Excited levels of a Cornell potential with a softened coupling for charmonium, bounded by tangent power laws

In the continuum in three dimensions, H = −0.625∇² + V(r), in GeV and GeV⁻¹, for two quarks of mass 1.6, with V(r) = −0.6(1 − e^(−r))/r + 0.16r. A level (n,ℓ) has n radial nodes and angular momentum ℓ. Bound (0,5), (1,4), (2,2), (0,6), (2,3), (4,0), (3,4), (8,1) and (0,20), with errors relative to each level's kinetic energy.

Bounds are rounded outwards (lower ones down, upper ones up). Errors and gaps come from the printed numbers.

Here V′ = 0.16 + 0.6(1 − e^(−r))/r² − 0.6e^(−r)/r is positive, and V″ = 0.6(2 + 2r + r²)e^(−r)/r³ − 1.2/r³. If V is a convex function of h(r), each tangent c + a h lies below V and bounds every level from below, by min–max. Concavity gives upper bounds. Any contact radius t is valid. The tables round the best t, and give the tangent's a and c, the level in the potential a h, and the bound that results. Errors are measured from the middle of the node count's intervals, in the last table.

For h = −1/r, rV″ + 2V′ = 0.32 + 0.6e^(−r) is positive, so V is convex in h. Then a = 0.04(15 + 4t²) − 0.6(1 + t)e^(−t) and c = 0.32t − 0.6e^(−t). The Coulomb levels give E ≥ c − 0.4a²/N², with N = n + ℓ + 1. This is best where t³V′ = 0.04t(15 + 4t²) − 0.6t(1 + t)e^(−t) equals 1.25N².
level | N | t | a | c | level of a h | lower | error
(0,5) | 6 | 6.4 | 7.146 | 2.0470 | −0.5674 | 1.479 | 11%
(1,4) | 6 | 6.4 | 7.146 | 2.0470 | −0.5674 | 1.479 | 31%
(2,2) | 5 | 5.6 | 5.603 | 1.7898 | −0.5023 | 1.287 | 55%
(0,6) | 7 | 7.1 | 8.6616 | 2.2715 | −0.6124 | 1.659 | 9.6%
(2,3) | 6 | 6.4 | 7.146 | 2.0470 | −0.5674 | 1.479 | 48%
(4,0) | 5 | 5.6 | 5.603 | 1.7898 | −0.5023 | 1.287 | 88%
(3,4) | 8 | 7.8 | 10.332 | 2.4958 | −0.6672 | 1.828 | 51%
(8,1) | 10 | 9.1 | 13.85 | 2.912 | −0.767 | 2.14 | 86%
(0,20) | 21 | 15 | 36.600 | 4.80000 | −1.21502 | 3.584 | 3.5%

For h = r², rV″ − V′ = −1.8/r² − 0.16 + (1.8/r² + 1.8/r + 0.6)e^(−r) is negative, so V is concave in h. Then a = 0.02(15 + 4t²)/t³ − 0.3(1 + t)e^(−t)/t³ and c = −0.9/t + 0.08t + (0.9/t + 0.3)e^(−t). The oscillator gives E ≤ c + M√(0.625a), with M = 4n + 2ℓ + 3. This is best where t³V′ = 0.04t(15 + 4t²) − 0.6t(1 + t)e^(−t) equals 0.3125M².
level | M | t | a | c | level of a h | upper | error
(0,5) | 13 | 6.7 | 0.012928 | 0.4022 | 1.1686 | 1.571 | 4.9%
(1,4) | 15 | 7.4 | 0.011547 | 0.4706 | 1.2743 | 1.745 | 12%
(2,2) | 15 | 7.4 | 0.011547 | 0.4706 | 1.2743 | 1.745 | 20%
(0,6) | 15 | 7.4 | 0.011547 | 0.4706 | 1.2743 | 1.745 | 4.1%
(2,3) | 17 | 8.1 | 0.010439 | 0.5370 | 1.3732 | 1.911 | 18%
(4,0) | 19 | 8.8 | 0.0095305 | 0.6018 | 1.4664 | 2.069 | 25%
(3,4) | 23 | 10 | 0.0082999 | 0.7100 | 1.6565 | 2.367 | 17%
(8,1) | 37 | 13.8 | 0.005911 | 1.039 | 2.249 | 3.29 | 23%
(0,20) | 43 | 15.3 | 0.0053125 | 1.1652 | 2.4778 | 3.643 | 1.3%

For h = √r, rV″ + V′/2 = −0.9/r² + 0.08 + (0.9/r² + 0.9/r + 0.6)e^(−r) is positive, so V is convex in h. Then a = 0.08(15 + 4t²)/t^(3/2) − 1.2(1 + t)e^(−t)/t^(3/2) and c = −1.8/t − 0.16t + (1.8/t + 1.2)e^(−t). By scaling, E ≥ c + 0.625ε(1.6a)^(4/5), where ε is a node-count bound for −∇² + √r.
level | ε | t | a | c | level of a h | lower | error
(0,5) | 3.4424 | 6.6 | 0.892136 | −1.32672 | 2.86011 | 1.5333 | 1.7%
(1,4) | 3.5727 | 7 | 0.91096 | −1.3758 | 3.0184 | 1.642 | 4.4%
(2,2) | 3.5024 | 6.8 | 0.90154 | −1.3511 | 2.9345 | 1.583 | 6.7%
(0,6) | 3.6515 | 7.3 | 0.925092 | −1.41360 | 3.12317 | 1.7095 | 1.5%
(2,3) | 3.7027 | 7.5 | 0.93451 | −1.4392 | 3.1927 | 1.753 | 6.4%
(4,0) | 3.7933 | 7.8 | 0.94860 | −1.4782 | 3.3102 | 1.832 | 9.2%
(3,4) | 4.1726 | 9.2 | 1.01357 | −1.6675 | 3.8394 | 2.171 | 7.5%
(8,1) | 4.9579 | 12.3 | 1.150 | −2.114 | 5.047 | 2.93 | 11%
(0,20) | 5.6053 | 15.2 | 1.267839 | −2.55042 | 6.16916 | 3.6187 | 0.67%

For h = r, V″ = 0.6(2 + 2r + r²)e^(−r)/r³ − 1.2/r³ is negative, so V is concave in h. Then a = 0.6/t² + 0.16 + (−0.6/t² − 0.6/t)e^(−t) and c = 0.6(2 + t)e^(−t)/t − 1.2/t. By scaling, E ≤ c + 0.625ε(1.6a)^(2/3), where ε is a node-count bound for −∇² + r.
level | ε | t | a | c | level of a h | upper | error
(0,5) | 6.4931 | 6.6 | 0.173632 | −0.18075 | 1.72782 | 1.5471 | 0.73%
(1,4) | 6.9993 | 7.2 | 0.171503 | −0.1661 | 1.8473 | 1.682 | 2.1%
(2,2) | 6.8689 | 7 | 0.172156 | −0.1707 | 1.8174 | 1.647 | 3.9%
(0,6) | 7.156 | 7.3 | 0.171196 | −0.16387 | 1.88637 | 1.7225 | 0.53%
(2,3) | 7.5047 | 7.7 | 0.17008 | −0.1555 | 1.9697 | 1.815 | 3.0%
(4,0) | 7.9442 | 8.2 | 0.16890 | −0.1461 | 2.0754 | 1.930 | 4.9%
(3,4) | 9.1684 | 9.5 | 0.16664 | −0.1263 | 2.3738 | 2.248 | 2.2%
(8,1) | 12.4 | 12.9 | 0.16361 | −0.0930 | 3.1714 | 3.079 | 2.6%
(0,20) | 14.553 | 15.2 | 0.16259694 | −0.078947 | 3.706700 | 3.62776 | 0.063%

A validated node count gives the true levels. They are shown with the gap between the best bounds above, the uncertified kinetic energy and mean radius, and the local power 1 + rV″/V′ there:
level | E between | envelope gap | ⟨T⟩ | ⟨r⟩ | power
(0,5) | 1.54287 and 1.54288 | 2.4% | 0.577 | 6.63 | 0.85
(1,4) | 1.6692 and 1.6693 | 6.5% | 0.619 | 7.16 | 0.87
(2,2) | 1.6235 and 1.6236 | 11% | 0.609 | 7.02 | 0.86
(0,6) | 1.71917 and 1.71918 | 2.1% | 0.629 | 7.34 | 0.87
(2,3) | 1.7954 and 1.7955 | 9.4% | 0.660 | 7.70 | 0.88
(4,0) | 1.8957 and 1.8958 | 14% | 0.695 | 8.17 | 0.89
(3,4) | 2.2304 and 2.2305 | 9.7% | 0.796 | 9.47 | 0.92
(8,1) | 3.0514 and 3.0515 | 14% | 1.06 | 12.9 | 0.96
(0,20) | 3.626980 and 3.626981 | 0.73% | 1.24 | 15.2 | 0.97

Of the eight steps between these levels in order of energy, the envelopes prove (0,5) < (2,2), (1,4) < (0,6), (0,6) < (2,3), (2,3) < (4,0), (4,0) < (3,4), (3,4) < (8,1) and (8,1) < (0,20). Convexity in −1/r itself (Baumgartner–Grosse–Martin) puts (1,4) above (0,5) and (2,3) above (1,4), in fact by 0.13 and 0.13. Concavity in r² puts (2,2) below (1,4) and (1,4) below (0,6), in fact by 0.046 and 0.050.